Inner projections for a two-electron quantum dot, with screened Coulomb repulsion

Two electrons in ℝ² have H = ½(p₁² + p₂² + r₁² + r₂²) + V in oscillator units, with V = 20/(0.25r + r³) at distance r. E is the second level with relative angular momentum 5 (a triplet) and an unexcited centre of mass.

Bounds are rounded outwards (lower ones down, upper ones up). Gaps come from the printed numbers.

Write the state as f(r) times the free r⁵ exp(−r²/4). On f, H = 7 + K + V, and means ⟨…⟩ have the weight r¹¹ exp(−r²/2). Here Krᵏ = k rᵏ − k(k + 10) rᵏ⁻², so Kr = −11/r + r and Kr² = −24 + 2r². Its levels are 0, 2, 4, 6, … ⟨Krᵏ⟩ = 0 and ⟨r⟩ = μ = (693/256)√(π/2) ≈ 3.392761 give ⟨r⁻¹⟩ = (1/11)μ, ⟨r²⟩ = 12, ⟨r³⟩ = 13μ, ⟨r⁴⟩ = 168, ⟨r⁵⟩ = 195μ, ⟨r⁶⟩ = 2688 and ⟨r⁷⟩ = 3315μ.

Schwarz's inequality gives V ≥ |g⟩⟨g|/⟨g²/V⟩ for any g. Choosing g = (K − ε)f makes this weaker repulsion solvable: it lifts as many of K's levels above ε as the quadratic form G = ⟨fg⟩ + ⟨g²/V⟩ has negative directions. Try f = 1 − (1/12)r², with Kf = 2 − (1/6)r² and 1/V = (0.25r + r³)/20:
⟨f²⟩ = ⟨1 − (1/6)r² + (1/144)r⁴⟩ = 1 − 2 + 7/6 = 1/6
⟨(0.25r + r³)f²⟩ = ⟨(1/4)r + (23/24)r³ − (95/576)r⁵ + (1/144)r⁷⟩ = (1/4)μ + (299/24)μ − (6175/192)μ + (1105/48)μ = (685/192)μ.
So G ≈ 0.60522(ε − 2)² − 0.16667(ε − 2), negative from 2.000 to 2.275. Hence E − 7 ≥ 2.275.

At ε = 2.619, one of two levels must be lifted:
f = 1 − 1.457r + 0.3212r²
g = 16.027/r − 10.3278 + 2.358883r − 0.1988228r²
⟨fg⟩ ≈ −0.184542
⟨g²/V⟩ ≈ 0.184474.
G ≈ −0.000068 < 0, so E − 7 ≥ 2.619. Bazley's projection on 2, 3, 4, 8 and 16 of K's eigenfunctions gives 2.381, 2.552, 2.603, 2.6296 and 2.630718.

Building f from the first n of 1, r, r², …, with Rayleigh–Ritz in the same, encloses E − 7. Gaps are relative to V's shift of this level, about 0.631.
n | lower | upper | gap | time
3 | 2.619 | 2.633 | 2.2% | 50 ms
4 | 2.630716 | 2.630742 | 0.0041% | 10 ms
6 | 2.630725 | 2.630737 | 0.0019% | 20 ms
8 | 2.6307326 | 2.6307344 | 0.00029% | 40 ms
12 | 2.6307341153 | 2.6307341217 | 1.0×10⁻⁶% | 80 ms
So 9.6307341153 ≤ E ≤ 9.6307341217.